Two qubits with XX coupling, and one mode with bond coupling

With Pauli matrices X, Y, Z and an untruncated oscillator a, in units of a's quantum,
H = 1.5(Z₁ + Z₂) − 0.5X₁X₂ + a†a + X₁X₂(a + a†).
Bound the ground energy E from below, by sums of squares and by constraints on the ground state's moments.

Bounds are rounded outwards (lower ones down, upper ones up). Gaps and percentages come from the printed numbers, unless stated otherwise.

H is real and commutes with Z₁Z₂ and the relabelling (2 → 1, 1 → 2). A Ritz state with up to 10 quanta gives E ≤ −3.24430351, which is S ≈ 0.203 below the uncoupled level at −3.041. Dropping the square A†A with A = X₁X₂ + a leaves −1 + 1.5(Z₁ + Z₂) − 0.5X₁X₂, so E ≥ −4.0414, a gap of 3.9 S.

Any other squares A†A may be dropped too, if what remains acts on the qubits alone. Letting A combine a, a† and qubit operators of the same symmetry gives −3.2576, closing 98% of that gap. Further terms in A, the best pair first, with the runners-up in brackets:
X₁X₂a and X₁X₂a†: −3.2510, 99% closed (in their place, the pair with Y₁Y₂a would reach about −3.2510 and that with (Z₁a + Z₂a) −3.2576).

Pruned and rounded, such a certificate is H = R + Σ Qᵢⱼvᵢ†vⱼ, with Q positive semidefinite and given by its lower triangle:
v = (Z₁ + Z₂, X₁X₂, i(X₁Y₂ + Y₁X₂), a, a†),
Q = [0.021; 0.112, 1.636; −0.062, −0.75, 0.356; −0.046, 0.611, −0.197, 0.873; 0.046, 0.389, −0.197, 0, 0.127].
Expanding reproduces H's terms with oscillators, here up to adjoints and relabelling:
X₁X₂a: 0.611 + 0.389 = 1
a†a: 0.873 + 0.127 = 1
Z₁a: −0.046 + 0.046 = 0
iX₁Y₂a: 0.197 − 0.197 = 0
What remains is R = −2.517 − 0.252X₁X₂ − 0.248Y₁Y₂ − 0.754Z₁Z₂, whose lowest eigenvalue gives E ≥ −3.275. This short version closes 96% of the first gap.

Allowing every A that is linear in the oscillator is the same as minimizing ⟨H⟩ over moments of degree 2 with all ⟨A†A⟩ ≥ 0, and gives −3.24512. An eigenstate also has ⟨[H, O]⟩ = 0, which that optimum violates. Of the most violated cases, these four gain most, with shares from unrounded bounds:
[H, Y₁Y₂a²] = 2Z₁Z₂a − 3i(X₁Y₂a² + Y₁X₂a²) − 2Y₁Y₂a² has the mean −0.021. Imposed alone, it closes 2.7% of what is left.
[H, X₁X₂a²] = −2a − 2X₁X₂a² + 3i(X₁Y₂a² + Y₁X₂a²) has the mean 0.021. Imposed alone, it closes 2.7% of what is left.
[H, Z₁a] = −iY₁X₂ − Z₁a + iY₁X₂a − 2i(Y₁X₂a² + Y₁X₂a†a) has the mean −0.0060. Imposed alone, it closes 1.8% of what is left.
[H, Y₁Y₂a] = Z₁Z₂ − 3i(X₁Y₂a + Y₁X₂a) − Y₁Y₂a has the mean −0.0061. Imposed alone, it closes under 1% of what is left.
A ground state has ⟨O†[H, O]⟩ ≥ 0 as well, since O cannot lower its energy. One case limits the fourth moment:
O = a²: ⟨2X₁X₂a†²a + 2a†²a²⟩ ≤ 0.

In the table O runs over the products whose commutator fits the degree, and ⟨Oᵢ†[H, Oⱼ]⟩ is a positive matrix.
constraints | moments | lower bound | gap/S | time
degree 2: squares | 21 | −3.24512 | 0.0040 | 10 ms
and [H, O] | 21 | −3.24454 | 0.0012 | 20 ms
and O†[H, O] | 21 | −3.24454 | 0.0012 | 40 ms
degree 4: squares alone | 50 | −3.24512 | 0.0040 | 40 ms
and O†[H, O] for O = a² | 50 | −3.244341 | 1.8e-4 | 30 ms
and [H, O] | 50 | −3.244320 | 8.1e-5 | 30 ms
and O†[H, O] | 50 | −3.24430360* | 4.4e-7 | 0.1 s
*Proved, but the solver was too inaccurate to tell whether these constraints give more.
Squares of degree 4 alone gain nothing, as their quartic terms cannot cancel. The solver's residuals are bounded with the ground state's ‖aᵏψ‖ ≤ 1, which follows from taking those powers for O. Maximizing ⟨H⟩ under the last row's constraints gives E ≤ −3.2443034 with no trial state.

With ⟨H⟩ held below the Ritz bound, the sixth row encloses these moments of the equal mixture of ground states:
moment | first row's optimum (uncertified) | proved
⟨Z₁⟩ | −0.906 | [−0.9063, −0.9062]
⟨X₁X₂⟩ | 0.304 | [0.3047, 0.3048]
⟨X₁X₂a⟩ | −0.260 | [−0.2571, −0.2569]
⟨a²⟩ | 0.260 | [0.2569, 0.2571]
⟨a†a⟩ | 0.143 | [0.1408, 0.1409]